Raising a lower bound with dressed operators: the out-of-plane π electrons of diazomethane with its C–H4 and C–H5 bonds stretched to 1.40 Å

Diazomethane (CH₂N₂, SMILES C=[N+]=[N-], with its heavy atoms numbered from the left), with its C–H4 and C–H5 bonds stretched from 1.07 to 1.40 Å. Bond lengths in Å: C–N2 1.25; N2–N3 1.13. We keep 4 electrons in 3 delocalized RHF/cc-pVDZ orbitals, named by their main parts, and freeze the other 18. Filled in the mean field: 1 = p(C) + p(N2) + p(N3), 2 = p(C) − p(N3). Empty: 3 = p(C) − p(N2) + p(N3).

Let a_p and b_p remove an up and a down electron from orbital p, and E_pq = a_p†a_q + b_p†b_q. Then H = Σ h_pq E_pq + ½ Σ (pq|rs) (E_pq E_rs − δ_qr E_ps) is defined by these rounded integrals, with h_pq = h_qp and (pq|rs) = (qp|rs) = (rs|pq). Any others are set to zero. That can drop small repulsion integrals, apart from their mean field, which we add to h. With that and the rounding, this H is only a model of the active space. Energies are in millihartree.
h11 = −1882, h22 = −1435, h33 = −1309, h12 = 32, h13 = 139, h23 = 102
(11|11) = 523, (11|22) = 399, (11|33) = 490, (22|22) = 410, (22|33) = 417, (33|33) = 504
(12|12) = 104, (13|13) = 116, (23|23) = 123
(11|12) = −32, (11|13) = −78, (11|23) = −74, (22|13) = 18, (22|23) = 3, (33|12) = 8, (33|13) = −66, (33|23) = −23
(12|13) = −42, (12|23) = 95, (13|23) = 3

E₀ is the lowest energy of this finite-basis H for 4 electrons with total spin 0. ⟨H⟩ is linear in the moments γ_pq = ⟨E_pq⟩ and Γ(pq|rs) = ⟨E_pq E_rs⟩ − δ_qr γ_ps, the spin-free one- and two-electron reduced density matrices (RDMs). As H is real, we can take the state to be real, with γ_pq = γ_qp and Γ(pq|rs) = Γ(rs|pq) = Γ(qp|sr). Minimizing ⟨H⟩ over all values of the moments that meet a chosen set of necessary conditions is a semidefinite program, and gives a lower bound (the variational 2-RDM method, or bootstrap).

Our operators are the excitations E_pq, the triplet excitations M_pq = √6 b_p†a_q, the singlet pairs S_pq = b_q a_p + b_p a_q, the triplet pairs T_pq = √6 a_q a_p, the hole pairs S† and T†, and c_p = √2 a_p and c†. The square roots only clear fractions. Averaging a state over all directions of its spin leaves γ and Γ unchanged, so we always do so, for trial states too. Then γ and Γ determine the averages of our operators' products. Normal ordering gives
⟨E_pq†E_rs⟩ = δ_pr γ_qs + Γ(qp|rs)
⟨M_pq†M_rs⟩ = 3δ_pr γ_qs − Γ(qp|rs) − 2Γ(qs|rp)
⟨S_pq†S_rs⟩ = Γ(pr|qs) + Γ(ps|qr)
⟨T_pq†T_rs⟩ = Γ(pr|qs) − Γ(ps|qr)
⟨c_p†c_q⟩ = γ_pq
For holes, replace γ_pq by 2δ_pq − γ_pq, and add 2δ_pq w_rs + 2δ_rs w_pq − δ_ps w_rq − δ_rq w_ps to each Γ(pq|rs), where w = δ − γ.

The N-representability conditions that we impose are:
- Sum rules, two for the number of electrons and one for the total spin: Σ γ_pp = 4, Σ_r Γ(pq|rr) = 3γ_pq and Σ_r Γ(pr|rq) = 0.
- Box bounds: 0 ≤ γ_pp ≤ 2, 0 ≤ Γ(pp|qq) ≤ 4, and any other γ is within ±1 and Γ within ±2.
- ⟨A†A⟩ ≥ 0 for each single operator A above.
- The square O†O has ⟨O†O⟩ ≥ 0 for every real combination O of the operators in a chosen basis, so that their moment matrix ⟨A†B⟩ is positive semidefinite. It has a block for each type of operator, and the constant 1 counts as type E. Complete blocks give the P (S, T), Q (S†, T†) and G (E, M) conditions. With only two holes, Q alone would already be exact.

This H is small enough to diagonalize, so we do that first. To make a trial state, we take the main kets of the exact lowest state, and optimize and round their amplitudes. This trial state, which we don't normalize, gives an upper bound. In its kets, pq creates the singlet pair a_p†b_q† + a_q†b_p†, and pp creates a_p†b_p†.
ψ = 200|11 22⟩ − 33|11 33⟩ − 16|22 33⟩ − 5|13 22⟩
Its energy is U ≈ −4343.063, and its correlation energy, counted from its first ket, is 30. The orbitals hold 1.99, 1.95 and 0.07 electrons, each rounded separately. By the gap we mean U minus the lower bound, and by a gain or loss a rise or fall of the lower bound. We also solve with complete blocks beforehand, and use that bound and E₀ to judge our progress and decide when to stop.

We start with an empty basis. The bound is then −7002.

The solver's cost grows with the size of the moment matrix, so here we add dressed operators: fixed combinations of up to 6 terms, each of which takes only one row. To find candidates, we take the matrix that each block would have if it were complete, as 1 − θ times its value at the minimizer plus θ times its value in ψ. We search it for small submatrices with a negative eigenvalue, and round the lowest eigenvectors of the most promising. There are three ways to use each: imposing only its own square, adding it to the basis as one operator, so that it can mix with the others in its block, and adding each of its terms separately. Each way includes the one before. At each step we try each candidate as one operator, and keep the one that gains most. Afterwards we compare the three ways for the winner and a random sample of the others. Choices are made before rounding, and ties or very near ties are broken arbitrarily. Gains, losses and computed bounds follow from the rounded gaps, so a very small gain or loss shows as zero. Moments, matrix entries, weights and other diagnostics are each rounded from unrounded values, so they can disagree in the last digits, or show as zero when small. Numbers are computed in floating point unless they are called proved. Proved bounds are rounded outwards, and the windows between them come from the printed numbers, as do percentages. By the minimizer we mean the optimal moments, taken near their analytic centre if they aren't unique.

The dual solution is a certificate: it writes ⟨H⟩ as the bound plus nonnegative terms, such as weighted squares. A term's slack is its value in ψ, so the slacks add up to the gap and show where the bound, or ψ, falls short. In a tight certificate, an operator's square can therefore have a large weight only if the operator nearly annihilates ψ. A certificate's split into squares isn't unique, so squares that we quote in different places can come from different splits.

Step 1. The gap is 2659. We try 20 candidates, and show 5.
Terms with most slack, taking at most one from each block: 229(2 + Γ(12|23)) has 469; 190(2 + Γ(12|32)) has 378; 129(2 + Γ(13|22)) has 246.
The off-diagonal moments that lower the minimizer's energy most, relative to ψ, are Γ(12|23) = −2 (0.04 in ψ; coefficient 190 in ⟨H⟩, counting every term with this moment), Γ(12|32) = −2 (−0.01 in ψ; coefficient 190 in ⟨H⟩), Γ(11|13) = 2 (−0.05 in ψ; coefficient −156 in ⟨H⟩) and Γ(11|23) = 2 (0.00 in ψ; coefficient −148 in ⟨H⟩).
The minimizer has Γ(12|33) = −2 (0.00 in ψ; coefficient 16 in ⟨H⟩), Γ(11|33) = 0, Γ(13|31) = 0, Γ(13|32) = 0, Γ(22|33) = 0 and Γ(23|32) = 0. For O = T13 + T23,
⟨O†O⟩ = [Γ(11|33) − Γ(13|31)] + [Γ(22|33) − Γ(23|32)] + 2[Γ(12|33) − Γ(13|32)] = 0.00 + 0.00 − 4.00 = −4.00, against 0.20 in ψ.
θ | O | ⟨O†O⟩ | in ψ | gain from its square | as one operator | as separate terms
0 | E12 + E21 + E23 + 0.8 E32 | −20 | 0.9 | 1067 | 1067 | 1429
0 | M12 + 0.8 M11 + 0.7 M13 − 0.7 M22 + 0.5 M31 | −51 | 2.0 | 397 | 397 | 1657
0 | M21 − M23 | −12 | 0.3 | 686 | 686 | 686
0 | S23 + 0.8 S12 − 0.7 S11 | −13 | 3.1 | 369 | 369 | 731
0 | T13 + T23 | −4.0 | 0.20 | 31 | 31 | 31
We keep E12 + E21 + E23 + 0.8 E32. Since E23 puts an electron into the nearly full p(C) − p(N3), it nearly annihilates ψ, and its square averages to only 0.053 there.

Step 2. The gap is 1592. We try 20 candidates, and show 5.
Terms with most slack: 116(2 + Γ(13|13)) has 214; 106(2 − Γ(12|31)) has 212; 93(2 + Γ(13|22)) has 179.
Off the diagonal, the energy is lowered most by Γ(12|23) = −2 (0.04 in ψ; coefficient 190 in ⟨H⟩), Γ(11|13) = 2 (−0.05 in ψ; coefficient −156 in ⟨H⟩) and Γ(11|23) = 2 (0.00 in ψ; coefficient −148 in ⟨H⟩).
The minimizer has Γ(12|13) = 2 (0.00 in ψ; coefficient −84 in ⟨H⟩), Γ(11|12) = 2 (0.00 in ψ; coefficient −64 in ⟨H⟩), Γ(12|23) = −2 (0.04 in ψ; coefficient 190 in ⟨H⟩), Γ(11|11) = 2, Γ(11|22) = 4, Γ(12|21) = −2, Γ(13|22) = −2, Γ(22|33) = 0 and Γ(23|32) = 0. For O = S23 + 0.8 S12 − 0.7 S11,
⟨O†O⟩ = [Γ(22|33) + Γ(23|32)] + 0.64[Γ(11|22) + Γ(12|21)] + 0.98Γ(11|11) + 1.6[Γ(12|23) + Γ(13|22)] − 2.8Γ(12|13) − 2.24Γ(11|12) = 0.00 + 1.28 + 1.96 − 6.40 − 5.60 − 4.48 = −13.24, against 3.1 in ψ.
θ | O | ⟨O†O⟩ | in ψ | gain from its square | as one operator | as separate terms
0.7 | E13 + E22 + E23 − 0.9 E11 + 0.7 E32 + 0.6 E31 | −34 | 1.2 | 469 | 470 | 1313
0 | M11 + M12 + 0.9 M13 | −38 | 0.1 | 356 | 356 | 576
0 | M11 + M12 + 0.9 M13 + 0.9 M21 | −69 | 0.1 | 366 | 366 | 794
0 | S23 + 0.8 S12 − 0.7 S11 | −13 | 3.1 | 369 | 369 | 528
0 | S11† − 0.9 S12† − 0.9 S23† − 0.8 S22† | −39 | <0.1 | 358 | 358 | 721
We keep E13 + E22 + E23 − 0.9 E11 + 0.7 E32 + 0.6 E31. To see why E22 and E11 go together, note that E22|11 22⟩ = E11|11 22⟩. So this ket of ψ is annihilated by E22 − E11. Its square averages to 0.13 in ψ, against 3.9 for E22 alone.

Step 3. The gap is 1122. We try 20 candidates, and show 6.
Terms with most slack: 82(2 − Γ(12|13)) has 163; 82(2 + Γ(13|13)) has 151; 69(2 + Γ(12|22)) has 139.
Off the diagonal, the energy is lowered most by Γ(11|23) = 2 (0.00 in ψ; coefficient −148 in ⟨H⟩), Γ(13|33) = 2 (0.00 in ψ; coefficient −132 in ⟨H⟩), Γ(13|13) = −2 (−0.15 in ψ; coefficient 116 in ⟨H⟩) and Γ(12|32) = −0.92 (−0.01 in ψ; coefficient 190 in ⟨H⟩).
The minimizer has Γ(13|33) = 2 (0.00 in ψ; coefficient −132 in ⟨H⟩), Γ(11|33) = 0, Γ(13|31) = 0 and Γ(33|33) = 0. For O = S13 − S33,
⟨O†O⟩ = [Γ(11|33) + Γ(13|31)] + 2Γ(33|33) − 4Γ(13|33) = 0.00 + 0.00 − 8.00 = −8.00, against 0.17 in ψ.
θ | O | ⟨O†O⟩ | in ψ | gain from its square | as one operator | as separate terms
0 | E13 − E33 − 0.8 E23 + 0.8 E31 − 0.7 E12 − 0.7 E21 | −32 | 1.3 | 438 | 563 | 1083
0.7 | E13 − E33 − 0.8 E23 − 0.7 E12 − 0.7 E21 + 0.6 E31 | −29 | 0.8 | 425 | 536 | 1083
0 | E13 − E33 − 0.9 E21 − 0.8 E23 + 0.8 E31 | −27 | 1.3 | 407 | 577 | 1059
0 | M12 + 0.9 M13 + 0.9 M21 − 0.7 M22 − 0.5 M23 | −55 | 0.1 | 325 | 325 | 718
0 | S13 − S33 | −8.0 | 0.17 | 120 | 120 | 120
0 | c1† − c2† | −2.0 | 0.07 | 84 | 84 | 84
We keep E13 − E33 − 0.9 E21 − 0.8 E23 + 0.8 E31. Since E21 puts an electron into the nearly full p(C) − p(N3), it nearly annihilates ψ, and its square averages to only 0.053 there.

Step 4. The gap is 545. We try 22 candidates, and show 5.
Terms with most slack: 55(2 + Γ(13|13)) has 102; 43(2 − Γ(12|33)) has 86; the square of E23 + 0.74 E32 + 0.51 E22 + 0.5 E13 + … with weight 69 has 58.
Off the diagonal, the energy is lowered most by Γ(11|23) = 2 (0.00 in ψ; coefficient −148 in ⟨H⟩), γ13 = −1 (−0.04 in ψ; coefficient 278 in ⟨H⟩) and Γ(13|13) = −2 (−0.15 in ψ; coefficient 116 in ⟨H⟩).
The minimizer has γ13 = −1 (−0.04 in ψ; coefficient 278 in ⟨H⟩), γ11 = 2 and γ33 = 0. For O = c1† − 0.4 c3†,
⟨O†O⟩ = [2 − γ11] + 0.16[2 − γ33] + 0.8γ13 = 0.00 + 0.32 − 0.80 = −0.48, against 0.29 in ψ.
θ | O | ⟨O†O⟩ | in ψ | gain from its square | as one operator | as separate terms
0 | E12 − E33 | −4.0 | 0.14 | 91 | 214 | 227
0 | M22 − 0.8 M21 − 0.7 M23 | −21 | 0.2 | 126 | 126 | 191
0 | M21 − M22 | −14 | 0.2 | 135 | 135 | 135
0 | c1† − 0.4 c3† | −0.48 | 0.29 | 27 | 27 | 43
0.7 | c1† + 0.9 c2† | −0.65 | 0.056 | 28 | 28 | 28
We keep E12 − E33.

Step 5. The gap is 331. We try 29 candidates, and show 5.
Terms with most slack: 40(2 + Γ(13|13)) has 73; the square of E13 + 0.82 E23 + 0.78 E32 + 0.69 E22 + … with weight 39 has 60; 20(2 + Γ(13|22)) has 38.
Off the diagonal, the energy is lowered most by γ13 = −0.86 (−0.04 in ψ; coefficient 278 in ⟨H⟩), Γ(13|13) = −2 (−0.15 in ψ; coefficient 116 in ⟨H⟩) and Γ(23|23) = −2 (−0.32 in ψ; coefficient 123 in ⟨H⟩).
The minimizer has γ23 = 1 (0.00 in ψ; coefficient 204 in ⟨H⟩), γ22 = 2 and γ33 = 0. For O = c2† + 0.4 c3†,
⟨O†O⟩ = [2 − γ22] + 0.16[2 − γ33] − 0.8γ23 = 0.00 + 0.32 − 0.80 = −0.48, against 0.36 in ψ.
θ | O | ⟨O†O⟩ | in ψ | gain from its square | as one operator | as separate terms
0 | E23 − 0.8 E13 − 0.8 E22 − 0.7 E31 + 0.7 E32 | −16 | 3.6 | 93 | 109 | 299
0 | M23 + 0.8 M12 − 0.7 M32 | −15 | 1.6 | 32 | 32 | 69
0.7 | M23 + 0.8 M12 − 0.4 M32 | −11 | 0.3 | 35 | 35 | 69
0.7 | S11† + 0.8 S22† − 0.7 S12† − 0.7 S13† + 0.6 S33† | −22 | 0.5 | 55 | 55 | 255
0 | c2† + 0.4 c3† | −0.48 | 0.36 | 9 | 9 | 18
We keep E23 − 0.8 E13 − 0.8 E22 − 0.7 E31 + 0.7 E32.

Step 6. The gap is 221.9. We try 25 candidates, and show 4.
Off the diagonal, the energy is lowered most by Γ(13|13) = −2 (−0.15 in ψ; coefficient 116 in ⟨H⟩), Γ(23|23) = −2 (−0.32 in ψ; coefficient 123 in ⟨H⟩), Γ(12|12) = −1.62 (0.03 in ψ; coefficient 104 in ⟨H⟩) and Γ(11|12) = 1.42 (0.00 in ψ; coefficient −64 in ⟨H⟩).
The minimizer has Γ(13|23) = 2 (0.00 in ψ; coefficient 6 in ⟨H⟩) and Γ(13|13) = −2 (−0.15 in ψ; coefficient 116 in ⟨H⟩). For A = M13, B = M23, C = M31 and D = M32,
⟨A†A⟩ = 3γ33 − 2Γ(11|33) − Γ(13|31) = 0
⟨A†B⟩ = −2Γ(12|33) − Γ(13|32) = 2.72, ⟨B†B⟩ = 3γ33 − 2Γ(22|33) − Γ(23|32) = 0
⟨A†C⟩ = −3Γ(13|13) = 6, ⟨B†C⟩ = −3Γ(13|23) = −6, ⟨C†C⟩ = 3γ11 − 2Γ(11|33) − Γ(13|31) = 6
⟨A†D⟩ = −3Γ(13|23) = −6, ⟨B†D⟩ = −3Γ(23|23) = 6, ⟨C†D⟩ = 3γ12 − 2Γ(12|33) − Γ(13|32) = 4.25, ⟨D†D⟩ = 3γ22 − 2Γ(22|33) − Γ(23|32) = 6
So O = A − B − 0.8C + 0.8D has ⟨O†O⟩ = −42, against 5.3 in ψ.
θ | O | ⟨O†O⟩ | in ψ | gain from its square | as one operator | as separate terms
0 | E12 + 0.9 E21 − 0.9 E23 − 0.6 E11 − 0.6 E32 | −13 | 1.9 | 16.0 | 71.2 | 189.6
0 | M13 − M23 − 0.8 M31 + 0.8 M32 | −42 | 5.3 | 51.8 | 51.8 | 115.7
0.7 | S33 − 0.5 S12 + 0.4 S11 + 0.4 S22 | −11 | 1.1 | 53.5 | 53.5 | 68.5
0 | c1† + c2† | −1.0 | 0.07 | 23.8 | 23.8 | 23.8
We keep E12 + 0.9 E21 − 0.9 E23 − 0.6 E11 − 0.6 E32.

If a square averages to −v at the minimizer, forcing it up to zero should raise the bound by about kv²/2, where k is its stiffness. A new operator often gains more than that, since it allows other squares too. One extra solve gives the stiffness of every square: 1/k = gᵀ(∇²Φ)⁻¹g, where g is the gradient of that average with respect to the independent moments, and Φ = −μ Σ log det is the interior-point solver's barrier, summed over the blocks and scalar inequalities, at the central path's point with μ = gap/200. These estimates can be a poor guide, so we leave them out at steps where box bounds account for much of the gap, and out of a step's table if that has an estimate far above the gap.

Step 7. The gap is 150.7. We try 18 candidates, and show 6.
Terms with most slack: the square of E13 + 0.72 E31 + 0.5 E22 + 0.49 E32 + … with weight 69 has 84.
Off the diagonal, the energy is lowered most by Γ(13|13) = −1.09 (−0.15 in ψ; coefficient 116 in ⟨H⟩), Γ(23|23) = −0.72 (−0.32 in ψ; coefficient 123 in ⟨H⟩), Γ(12|32) = −0.16 (−0.01 in ψ; coefficient 190 in ⟨H⟩) and Γ(11|12) = 0.08 (0.00 in ψ; coefficient −64 in ⟨H⟩).
The minimizer has Γ(13|13) = −1.09 (−0.15 in ψ; coefficient 116 in ⟨H⟩), γ11 = 2, γ33 = 0.02 and Γ(13|31) = −0.02. For O = E13 + 0.4 E31,
⟨O†O⟩ = [γ33 + Γ(13|31)] + 0.16[γ11 + Γ(13|31)] + 0.8Γ(13|13) = 0.00 + 0.32 − 0.87 = −0.55, against 0.20 in ψ.
θ | O | ⟨O†O⟩ | in ψ | k | kv²/2 | gain from its square | as one operator | as separate terms
0 | E13 + 0.4 E23 + 0.4 E31 + 0.3 E11 − 0.3 E22 | −1.0 | 0.23 | 83 | 42 | 23.7 | 53.0 | 118.4
0 | E13 + 0.4 E31 | −0.55 | 0.20 | 560 | 85 | 26.0 | 60.3 | 117.3
0.7 | E13 + 0.8 E23 + 0.3 E11 − 0.3 E22 + 0.2 E31 + 0.2 E32 | −1.2 | 0.05 | 47 | 34 | 24.8 | 55.6 | 118.4
0.7 | M13 − 0.3 M11 − 0.2 M31 | −1.3 | 0.09 | 130 | 110 | 38.0 | 38.0 | 46.9
0.7 | M13 − 0.2 M31 | −1.1 | 0.08 | 230 | 139 | 37.0 | 37.0 | 41.5
0 | c1† + 0.9 c2† | −0.10 | 0.056 | 210 | 1.1 | 1.1 | 1.1 | 1.2
We keep E13 + 0.4 E31.

Step 8. The gap is 90.4. We try 25 candidates, and show 6.
Terms with most slack: the square of E13 − 0.97 E23 − 0.87 E21 − 0.74 E12 + … with weight 53 has 47.
Off the diagonal, the energy is lowered most by Γ(11|23) = 0.28 (0.00 in ψ; coefficient −148 in ⟨H⟩), Γ(23|23) = −0.61 (−0.32 in ψ; coefficient 123 in ⟨H⟩), Γ(13|13) = −0.39 (−0.15 in ψ; coefficient 116 in ⟨H⟩) and γ13 = −0.14 (−0.04 in ψ; coefficient 278 in ⟨H⟩).
The minimizer has Γ(13|23) = −0.31 (0.00 in ψ; coefficient 6 in ⟨H⟩), Γ(23|23) = −0.61 (−0.32 in ψ; coefficient 123 in ⟨H⟩), Γ(11|22) = 3.94, Γ(12|21) = −1.97, Γ(12|22) = −0.14, Γ(22|22) = 2 and Γ(33|33) = 0.03. For O = S33 + 0.3 S12 + 0.3 S22,
⟨O†O⟩ = 2Γ(33|33) + 0.09[Γ(11|22) + Γ(12|21)] + 0.18Γ(22|22) + 1.2Γ(13|23) + 1.2Γ(23|23) + 0.36Γ(12|22) = 0.06 + 0.18 + 0.36 − 0.37 − 0.73 − 0.05 = −0.55, against 0.27 in ψ.
θ | O | ⟨O†O⟩ | in ψ | k | kv²/2 | gain from its square | as one operator | as separate terms
0.7 | E23 − 0.7 E13 + 0.2 E32 − 0.1 E22 | −0.56 | 0.036 | 130 | 20 | 26.0 | 56.8 | 58.1
0 | M23 + 0.8 M13 − 0.4 M32 − 0.3 M31 | −2.3 | 0.64 | 4.0 | 11 | 14.5 | 14.5 | 31.5
0 | M23 + 0.7 M13 − 0.4 M32 | −1.4 | 0.34 | 12 | 12 | 16.0 | 16.0 | 23.4
0 | S33 + 0.3 S12 + 0.3 S22 | −0.55 | 0.27 | 64 | 10 | 11.1 | 11.1 | 20.0
0 | S22† + 0.7 S12† + 0.6 S11† + 0.5 S33† | −1.3 | 0.32 | 23 | 19 | 16.0 | 16.0 | 37.1
0.7 | c1† − 0.7 c2† − 0.05 c3† | −0.12 | 0.040 | 1100 | 7.9 | 13.1 | 13.1 | 13.8
We keep E23 − 0.7 E13 + 0.2 E32 − 0.1 E22. Note that E23|11 33⟩ = E32|11 22⟩. These kets have amplitudes −33 and 200 in ψ, so they cancel in E23 + 0.17 E32. Its square averages to 0.00008 in ψ, against 0.053 for E23 alone.

Step 9. The gap is 33.6. We try 12 candidates, and show 5.
Terms with most slack: the square of E23 + 0.53 E21 + 0.45 E12 + 0.33 E32 + … with weight 173 has 16.
The minimizer has Γ(12|12) = −0.07 (0.03 in ψ; coefficient 104 in ⟨H⟩) and γ22 = 1.88 (1.95 in ψ). For A = E12, B = E21, C = E33 and D = E13,
⟨A†A⟩ = γ22 + Γ(12|21) = 0.034
⟨A†B⟩ = Γ(12|12) = −0.070, ⟨B†B⟩ = γ11 + Γ(12|21) = 0.115
⟨A†C⟩ = Γ(12|33) = −0.029, ⟨B†C⟩ = Γ(12|33) = −0.029, ⟨C†C⟩ = γ33 + Γ(33|33) = 0.15
⟨A†D⟩ = γ23 + Γ(12|31) = 0.005, ⟨B†D⟩ = Γ(12|13) = −0.01, ⟨C†D⟩ = Γ(13|33) = 0.03, ⟨D†D⟩ = γ33 + Γ(13|31) = 0.07
So O = A + 0.6B + 0.3C − 0.1D has ⟨O†O⟩ = −0.024, against 0.075 in ψ.
θ | O | ⟨O†O⟩ | in ψ | k | kv²/2 | gain from its square | as one operator | as separate terms
0 | E12 + 0.6 E21 + 0.3 E33 − 0.1 E13 | −0.024 | 0.075 | 800 | 0.2 | 0.2 | 1.3 | 1.3
0.7 | M23 − 0.2 M32 | −0.58 | 0.007 | 110 | 19 | 13.9 | 13.9 | 13.9
0.7 | S33 + 0.2 S22 + 0.1 S11 | −0.49 | 0.011 | 230 | 28 | 18.1 | 18.1 | 18.5
0 | S33 + 0.3 S22 | −0.47 | 0.10 | 110 | 12 | 12.1 | 12.1 | 13.8
0.7 | S22† + 0.7 S11† + 0.3 S33† | −1.0 | 0.02 | 47 | 24 | 10.1 | 10.1 | 22.9
We keep S33 + 0.2 S22 + 0.1 S11. Note that S33|11 33⟩ = S22|11 22⟩. These kets have amplitudes −33 and 200 in ψ, so they cancel in S33 + 0.17 S22. Its square averages to 0.026 in ψ, against 0.13 for S33 alone.

Step 10. The gap is 15.51. We try 16 candidates, and show 5.
Slack in each block or other part of the certificate, leaving out any that rounds to zero: single operators 1.1, E 13.9, S 0.5.
Terms with most slack: the square of E23 + 0.64 E21 + 0.55 E12 − 0.45 E13 + … with weight 139 has 8.0.
Off the diagonal, the energy is lowered most by Γ(13|13) = −0.29 (−0.15 in ψ; coefficient 116 in ⟨H⟩), Γ(12|23) = −0.02 (0.04 in ψ; coefficient 190 in ⟨H⟩) and Γ(23|23) = −0.41 (−0.32 in ψ; coefficient 123 in ⟨H⟩).
The minimizer has Γ(12|12) = −0.04 (0.03 in ψ; coefficient 104 in ⟨H⟩) and Γ(13|13) = −0.29 (−0.15 in ψ; coefficient 116 in ⟨H⟩). For A = S11†, B = S22†, C = S23† and D = S33†,
⟨A†A⟩ = 4 − 4γ11 + 2Γ(11|11) = 0
⟨A†B⟩ = 2Γ(12|12) = −0.08, ⟨B†B⟩ = 4 − 4γ22 + 2Γ(22|22) = 0.26
⟨A†C⟩ = 2Γ(12|13) = −0.03, ⟨B†C⟩ = −2γ23 + 2Γ(22|23) = −0.14, ⟨C†C⟩ = 2 − γ22 − γ33 + Γ(22|33) + Γ(23|32) = 0
⟨A†D⟩ = 2Γ(13|13) = −0.57, ⟨B†D⟩ = 2Γ(23|23) = −0.82, ⟨C†D⟩ = −2γ23 + 2Γ(23|33) = 0.07, ⟨D†D⟩ = 4 − 4γ33 + 2Γ(33|33) = 3.64
So O = A + 0.8B + 0.5C + 0.3D has ⟨O†O⟩ = −0.49, against 0.030 in ψ.
θ | O | ⟨O†O⟩ | in ψ | k | kv²/2 | gain from its square | as one operator | as separate terms
0 | E12 + 0.5 E21 + 0.4 E33 | −0.031 | 0.073 | 180 | 0.09 | 0.09 | 2.36 | 2.36
0 | M22 − 0.7 M13 − 0.7 M33 + 0.5 M21 − 0.5 M23 | −0.67 | 0.088 | 13 | 2.9 | 2.40 | 2.40 | 4.07
0.7 | M13 − 0.6 M22 + 0.4 M33 − 0.2 M21 − 0.1 M31 | −0.41 | 0.012 | 53 | 4.5 | 4.40 | 4.40 | 4.89
0.7 | S33 − 0.9 S23 + 0.2 S22 + 0.1 S11 | −0.18 | 0.022 | 31 | 0.50 | 0.52 | 0.63 | 1.06
0 | S11† + 0.8 S22† + 0.5 S23† + 0.3 S33† | −0.49 | 0.030 | 38 | 4.6 | 2.98 | 2.98 | 7.06
We keep M13 − 0.6 M22 + 0.4 M33 − 0.2 M21 − 0.1 M31. Note that M13|22 33⟩ = −M31|11 22⟩. These kets have amplitudes −16 and 200 in ψ, so they cancel in M13 − 0.08 M31. Its square averages to 0 in ψ, against 0.037 for M13 alone.

Step 11. The gap is 11.11. We try 16 candidates, and show 6.
Slack by part: single operators 0.5, E 9.7, M 0.2, S 0.7.
Terms with most slack: the square of E23 + 0.65 E21 + 0.59 E12 − 0.49 E13 + … with weight 130 has 7.0.
Off the diagonal, the energy is lowered most by Γ(12|32) = −0.06 (−0.01 in ψ; coefficient 190 in ⟨H⟩), Γ(13|13) = −0.25 (−0.15 in ψ; coefficient 116 in ⟨H⟩), Γ(23|23) = −0.40 (−0.32 in ψ; coefficient 123 in ⟨H⟩) and Γ(11|23) = 0.06 (0.00 in ψ; coefficient −148 in ⟨H⟩).
The minimizer has Γ(23|33) = 0.07 (0.00 in ψ; coefficient −46 in ⟨H⟩). For A = S33, B = S23, C = S22 and D = S11,
⟨A†A⟩ = 2Γ(33|33) = 0.23
⟨A†B⟩ = 2Γ(23|33) = 0.133, ⟨B†B⟩ = Γ(22|33) + Γ(23|32) = 0.05
⟨A†C⟩ = 2Γ(23|23) = −0.80, ⟨B†C⟩ = 2Γ(22|23) = −0.07, ⟨C†C⟩ = 2Γ(22|22) = 3.72
⟨A†D⟩ = 2Γ(13|13) = −0.49, ⟨B†D⟩ = 2Γ(12|13) = 0.02, ⟨C†D⟩ = 2Γ(12|12) = −0.06, ⟨D†D⟩ = 2Γ(11|11) = 3.90
So O = A − 0.8B + 0.2C + 0.1D has ⟨O†O⟩ = −0.16, against 0.019 in ψ.
θ | O | ⟨O†O⟩ | in ψ | k | kv²/2 | gain from its square | as one operator | as separate terms
0.7 | E23 + 0.8 E12 + 0.2 E13 + 0.16 E32 − 0.1 E21 + 0.02 E31 | −0.013 | 0.0042 | 91 | 0.01 | 0.01 | 0.83 | 0.83
0 | M23 − 0.7 M12 − 0.6 M13 + 0.6 M33 − 0.5 M22 − 0.2 M32 | −0.93 | 0.054 | 1.6 | 0.69 | 0.66 | 0.70 | 1.89
0 | S33 − 0.8 S23 + 0.2 S22 + 0.1 S11 | −0.16 | 0.019 | 140 | 1.8 | 0.70 | 0.87 | 1.16
0 | S22† + 0.9 S11† − 0.5 S12† + 0.4 S13† + 0.3 S33† | −0.57 | 0.021 | 24 | 3.9 | 2.31 | 2.31 | 8.08
0 | S11† + 0.8 S22† + 0.3 S33† | −0.33 | 0.030 | 9.2 | 0.50 | 0.48 | 0.48 | 2.06
0.7 | S11† + 0.8 S22† + 0.2 S33† | −0.29 | 0.001 | 10 | 0.42 | 0.38 | 0.38 | 2.06
We keep S22† + 0.9 S11† − 0.5 S12† + 0.4 S13† + 0.3 S33†. Note that S22†|11 33⟩ = S33†|11 22⟩. These kets have amplitudes −33 and 200 in ψ, so they cancel in S22† + 0.17 S33†. Its square averages to 0.0001 in ψ, against 0.11 for S22† alone.

Step 12. The gap is 8.80. We try 17 candidates, and show 5.
The minimizer has Γ(12|32) = −0.08 (−0.01 in ψ; coefficient 190 in ⟨H⟩) and Γ(12|12) = 0.07 (0.03 in ψ; coefficient 104 in ⟨H⟩). For A = S11†, B = S13† and C = S22†,
⟨A†A⟩ = 4 − 4γ11 + 2Γ(11|11) = 0
⟨A†B⟩ = −2γ13 + 2Γ(11|13) = 0.03, ⟨B†B⟩ = 2 − γ11 − γ33 + Γ(11|33) + Γ(13|31) = 0.04
⟨A†C⟩ = 2Γ(12|12) = 0.15, ⟨B†C⟩ = 2Γ(12|32) = −0.15, ⟨C†C⟩ = 4 − 4γ22 + 2Γ(22|22) = 0.18
So O = A − 0.8B − 0.8C has ⟨O†O⟩ = −0.34, against 0.004 in ψ.
θ | O | ⟨O†O⟩ | in ψ | k | kv²/2 | gain from its square | as one operator | as separate terms
0 | E12 − 0.5 E21 + 0.5 E23 | −0.072 | 0.0064 | 24 | 0.06 | 0.10 | 2.01 | 2.01
0 | M12 + 0.7 M21 + 0.6 M13 − 0.6 M23 + 0.5 M11 | −0.63 | 0.060 | 2.4 | 0.48 | 1.11 | 3.57 | 5.22
0 | M12 − 0.6 M23 + 0.5 M21 | −0.28 | 0.032 | 2.0 | 0.08 | 0.24 | 2.24 | 3.96
0.7 | S33 − 0.5 S23 + 0.17 S22 + 0.1 S11 | −0.026 | 0.0087 | 170 | 0.06 | 0.07 | 0.12 | 0.15
0 | S11† − 0.8 S13† − 0.8 S22† | −0.34 | 0.004 | 3.0 | 0.17 | 0.63 | 1.70 | 2.42
We keep M12 + 0.7 M21 + 0.6 M13 − 0.6 M23 + 0.5 M11.

Step 13. The gap is 5.23. We try 18 candidates, and show 5.
Terms with most slack: the square of E23 + 0.4 E12 − 0.3 E13 + 0.29 E21 + … with weight 157 has 2.3; the square of S33 + 0.2 S22 + 0.1 S11 with weight 51 has 0.5.
θ | O | ⟨O†O⟩ | in ψ | k | kv²/2 | gain from its square | as one operator | as separate terms
0.7 | E12 + 0.6 E23 − 0.5 E13 − 0.4 E21 + 0.1 E32 − 0.04 E31 | −0.034 | 0.0022 | 460 | 0.27 | 0.30 | 0.50 | 0.50
0 | M23 − 0.2 M32 | −0.026 | 0.0072 | 1700 | 0.57 | 0.43 | 2.48 | 2.78
0.7 | M23 − 0.8 M12 − 0.4 M21 − 0.1 M32 | −0.18 | 0.012 | 66 | 1.1 | 0.70 | 2.40 | 3.27
0 | S13† − 0.9 S12† + 0.8 S22† − 0.6 S11† | −0.23 | 0.013 | 29 | 0.77 | 0.57 | 0.60 | 2.82
0.7 | S13† + S22† − 0.5 S12† + 0.1 S33† | −0.18 | 0.006 | 57 | 0.92 | 0.65 | 0.79 | 2.82
We keep M23 − 0.2 M32.

Step 14. The gap is 2.749. We try 13 candidates, and show 6.
Slack by part: E 1.42, M 0.65, S† 0.68.
θ | O | ⟨O†O⟩ | in ψ | k | kv²/2 | gain from its square | as one operator | as separate terms
0 | E23 + 0.7 E12 + 0.13 E32 | −0.0052 | 0.0060 | 2600 | 0.035 | 0.037 | 0.138 | 0.138
0 | M12 − M23 − 0.7 M11 + 0.7 M22 + 0.4 M21 + 0.1 M32 | −0.12 | 0.012 | 15 | 0.11 | 0.115 | 0.746 | 1.562
0 | M23 − 0.7 M12 + 0.6 M11 − 0.1 M32 | −0.039 | 0.031 | 65 | 0.049 | 0.056 | 1.044 | 1.313
0.7 | M12 − M23 + 0.7 M22 − 0.6 M11 + 0.4 M21 + 0.1 M32 | −0.11 | 0.011 | 17 | 0.10 | 0.115 | 0.742 | 1.562
0.7 | M13 + 0.6 M23 − 0.1 M32 − 0.08 M31 | −0.025 | <0.0001 | 270 | 0.084 | 0.073 | 0.229 | 0.452
0 | S33 + 0.2 S13 + 0.15 S22 + 0.08 S11 | −0.0043 | 0.0047 | 750 | 0.007 | 0.006 | 0.007 | 0.007
We keep M23 − 0.7 M12 + 0.6 M11 − 0.1 M32.

Step 15. The gap is 1.705. We try 12 candidates, and show 6.
Slack by part: single operators 0.05, E 0.78, M 0.15, S† 0.73.
Terms with most slack: the square of S22† + 0.9 S11† − 0.5 S12† + 0.4 S13† + … with weight 35 has 0.73; the square of E13 − 0.74 E23 − 0.13 E21 − 0.12 E12 + … with weight 141 has 0.47.
Off the diagonal, the energy is lowered most by γ23 = −0.008 (0.000 in ψ; coefficient 204 in ⟨H⟩), Γ(12|12) = 0.011 (0.026 in ψ; coefficient 104 in ⟨H⟩), Γ(12|31) = 0.010 (0.000 in ψ; coefficient −84 in ⟨H⟩) and Γ(12|21) = −1.939 (−1.934 in ψ; coefficient 104 in ⟨H⟩).
θ | O | ⟨O†O⟩ | in ψ | k | kv²/2 | gain from its square | as one operator | as separate terms
0 | M22 − M23 − 0.7 M33 + 0.1 M21 + 0.1 M32 | −0.042 | 0.028 | 88 | 0.078 | 0.080 | 0.139 | 0.518
0.7 | M22 − M23 − 0.6 M33 − 0.4 M11 + 0.16 M32 | −0.045 | 0.0004 | 96 | 0.10 | 0.108 | 0.171 | 0.288
0.7 | M22 − 0.8 M23 + 0.12 M32 | −0.024 | 0.0009 | 390 | 0.11 | 0.119 | 0.196 | 0.204
0 | S22† + 0.9 S11† − 0.5 S12† + 0.2 S33† | −0.035 | 0.0053 | 530 | 0.32 | 0.341 | 0.770 | 1.354
0 | S22† + 0.9 S11† + 0.2 S33† | −0.027 | 0.0053 | 460 | 0.17 | 0.183 | 0.582 | 1.174
0 | S13† − 0.03 S33† | −0.0024 | 0.00010 | 26000 | 0.075 | 0.065 | 0.087 | 0.943
We keep S22† + 0.9 S11† − 0.5 S12† + 0.2 S33†.

Step 16. The gap is 0.935. We try 11 candidates, and show 6.
Slack by part: single operators 0.11, E 0.56, M 0.19, S† 0.08.
θ | O | ⟨O†O⟩ | in ψ | k | kv²/2 | gain from its square | as one operator | as separate terms
0 | E13 − 0.7 E12 + 0.2 E21 − 0.2 E23 + 0.08 E31 + 0.02 E22 | −0.0033 | 0.0016 | 8000 | 0.044 | 0.044 | 0.104 | 0.104
0 | E13 − 0.6 E12 + 0.2 E21 + 0.09 E31 + 0.02 E22 | −0.0016 | 0.0012 | 8100 | 0.010 | 0.011 | 0.104 | 0.104
0.7 | M22 − M23 − 0.5 M11 − 0.5 M33 + 0.15 M32 | −0.052 | 0.0014 | 100 | 0.14 | 0.121 | 0.230 | 0.669
0 | S13† + 0.2 S22† | −0.0040 | 0.00025 | 15000 | 0.12 | 0.128 | 0.188 | 0.192
0 | S13† + 0.9 S23† − 0.6 S11† − 0.6 S12† + 0.6 S22† | −0.054 | 0.0026 | 220 | 0.32 | 0.296 | 0.305 | 0.829
0 | S13† − 0.9 S12† + 0.2 S22† | −0.025 | 0.0002 | 1400 | 0.44 | 0.414 | 0.424 | 0.584
We keep S13† − 0.9 S12† + 0.2 S22†.

Step 17. The gap is 0.511. We try 13 candidates, and show 6.
Terms with most slack: the square of M13 − 0.72 M23 + 0.45 M12 + 0.4 M11 + … with weight 43 has 0.17; the square of E23 + 0.17 E32 + 0.09 E12 + 0.04 E21 + … with weight 74 has 0.15.
θ | O | ⟨O†O⟩ | in ψ | k | kv²/2 | gain from its square | as one operator | as separate terms
0 | E13 + 0.4 E12 − 0.2 E21 + 0.09 E31 + 0.02 E22 | −0.00080 | 0.00051 | 57000 | 0.018 | 0.017 | 0.077 | 0.077
0.7 | E13 + 0.3 E12 − 0.16 E21 + 0.083 E31 + 0.024 E22 | −0.00071 | 0.00019 | 110000 | 0.028 | 0.024 | 0.077 | 0.077
0 | M12 − M22 + 0.9 M33 + 0.5 M21 + 0.3 M13 | −0.029 | 0.0037 | 100 | 0.042 | 0.033 | 0.048 | 0.405
0 | M22 − 0.9 M12 − 0.4 M21 | −0.012 | 0.0031 | 260 | 0.019 | 0.018 | 0.051 | 0.344
0.7 | M12 − 0.7 M22 − 0.6 M23 + 0.5 M21 + 0.08 M32 | −0.017 | 0.0003 | 180 | 0.026 | 0.023 | 0.053 | 0.405
0 | S23† + 0.1 S22† | −0.0015 | 0.0011 | 39000 | 0.044 | 0.038 | 0.219 | 0.398
We keep S23† + 0.1 S22†.

With 17 dressed operators, the bound is −4343.355 and the gap is 0.292. We stop here, because the gap meets our target of 0.388. We did try 12 more candidates, which would have gained up to 0.179, but we leave them out. The operators' squares alone would leave a gap of 192.5, and their separate terms (27 operators) would leave 0.106.
For comparison, a greedy search with up to 17 plain operators picks these, with the gap after each: E12, E21 and E23 → 1472; E13 → 1012; E32 → 683; E31 → 460; E22 → 176.0; E11 → 55.3; the constant → 32.3; S11†, S22† and S33† → 7.63; S12†, S13† and S23† → 0.106.

Completing every block, which gives all of P, Q and G, would leave a gap of 0.106. Adding the T1 and T2 conditions as well, ⟨O†O + OO†⟩ ≥ 0 for every cubic O, would leave 0.106.

The sum-of-squares certificate for the conditions that we chose, rounded to rational numbers and verified in exact arithmetic, proves E₀ ≥ −4343.356. These are some of its main squares:
weight | operator | slack
298 | E13 + 0.09 E31 + 0.04 E23 + … | 0.093
165 | S23† + 0.06 S12† − 0.05 S11† + 0.03 S22† + … | 0.048
91 | M23 − 0.33 M12 − 0.16 M32 − 0.13 M21 + … | 0.035
65 | M13 − 0.46 M22 + 0.38 M11 + 0.3 M33 + … | 0.107
38 | S22† + 0.9 S11† − 0.5 S12† + 0.24 S33† + … | 0.008
27 | S13† − 0.8 S12† − 0.2 S11† − 0.05 S33† + … | 0.002

With the trial state, we have proved −4343.356 ≤ E₀ ≤ −4343.063, a window of 0.293, or 1.0% of ψ's correlation energy. Our earlier diagonalization gave E₀ ≈ −4343.170, so the lower bound is off by 0.186 and the upper by 0.107.